Ground-state positivity for seven Pauli strings on two qubits

Each site has a spin ½ with Pauli matrices X, Y, Z, and a string is a product of these. Without a trial state, bound ⟨O⟩ from below in every ground state, for
  H = −X₁ − X₁X₂ − Z₁X₂ − Y₁X₂ + Z₁Z₂ + Y₁Z₂ − Y₁Y₂
    O = −Z₁Z₂

Lower bounds are rounded down. Percentages come from the rounded numbers as printed.

No operator A can lower a ground state's energy E₀, so ⟨A†[H, A]⟩ = ⟨A†(H − E₀)A⟩ ≥ 0. Write Re for the Hermitian part. A commutator with H has mean 0 in any eigenstate. Take
  A₁ = 2Y₁ + 5iX₁Z₂ + iZ₁X₂ + 7iX₁X₂
    [H, A₁] = (−4 − 4i)Z₁ − 2Y₁X₂ − 4iZ₁X₂ − 12Y₂ + 2Y₁ + 4iX₁X₂ + 2X₁ − 4iX₁Z₂
    Re(A₁†[H, A₁]) = 8 + 10X₁ + 20Y₁Z₂ − 8X₂ + 30Y₁X₂ + 66X₁X₂ − 48Y₁Y₂ + 22Z₁X₂ − 14Z₁ − 10Z₁Z₂ − 84X₁Z₂
  A₂ = 3X₁Y₂ + 7iX₁Z₂ + 2iZ₁Z₂ − 3iY₁X₂ + 5Y₁
    [H, A₂] = −12Y₂ + (6 − 6i)Z₂ − 4Y₁Z₂ + (−6 − 10i)Z₁X₂ + (8 − 4i)Z₁ + 2X₁ + 10iX₁X₂ − 14Y₁ − 10iX₁Z₂
    Re(A₂†[H, A₂]) = −140 − 32X₁ + 128X₁X₂ + 92Z₁X₂ + 32Y₁Z₂ − 144Y₁Y₂ − 40Z₁ − 18Y₂ + 2Z₂ + 28X₁Z₂ − 148Z₁Z₂ − 30Z₁Y₂ + 30X₂
  A₃ = 3Z₁Y₂ − 3X₁Y₂ + 4iX₂
    [H, A₃] = (−8 + 6i)Y₁Y₂ − 8Y₁Z₂ − 6iX₁ − 6iZ₁ − 6iX₂ − 8Z₁Y₂
    Re(A₃†[H, A₃]) = −48 + 18X₁ + 18Z₁ − 32Y₁Z₂ − 48X₁X₂ − 48Z₁X₂ + 68Y₁Y₂ − 50Z₁Z₂ + 18X₁Z₂
  i[H, Y₁Z₂]/2 = Z₁Z₂ − Y₂ + X₁ + X₂, whose mean is 0
  i[H, X₁]/2 = Y₁X₂ − Z₁X₂ − Y₁Z₂ + Z₁Z₂ − Z₁Y₂, whose mean is 0
Let W = Re(A₁†[H, A₁]) + Re(A₂†[H, A₂]) + 3Re(A₃†[H, A₃]) − 22(i[H, Y₁Z₂]/2) − 30(i[H, X₁]/2), and compare it with O term by term:
operator | coefficient in W | in 360·O
Z₁Z₂ | −10 − 148 + 3·(−50) − 22 − 30 = −360 | −360
X₁ | 10 − 32 + 3·18 − 22 = 10 | 0
Y₁Z₂ | 20 + 32 + 3·(−32) − 30·(−1) = −14 | 0
X₂ | −8 + 30 − 22 = 0 | 0
Y₁X₂ | 30 − 30 = 0 | 0
X₁X₂ | 66 + 128 + 3·(−48) = 50 | 0
Y₁Y₂ | −48 − 144 + 3·68 = 12 | 0
Z₁X₂ | 22 + 92 + 3·(−48) − 30·(−1) = 0 | 0
Z₁ | −14 − 40 + 3·18 = 0 | 0
X₁Z₂ | −84 + 28 + 3·18 = −2 | 0
Y₂ | −18 − 22·(−1) = 4 | 0
Z₂ | 2 | 0
Z₁Y₂ | −30 − 30·(−1) = 0 | 0
1 | 8 − 140 + 3·(−48) = −276 | 0
So 360·O = W + 276 − 10X₁ + 14Y₁Z₂ − 50X₁X₂ − 12Y₁Y₂ + 2X₁Z₂ − 4Y₂ − 2Z₂. As ⟨W⟩ ≥ 0 and no string's mean exceeds 1 in size, ⟨O⟩ ≥ (276 − 10 − 14 − 50 − 12 − 2 − 4 − 2)/360 = 91/180 ≥ 0.5055.

Numerically (uncertified) the mean is 0.731, of which the bound proves 69%.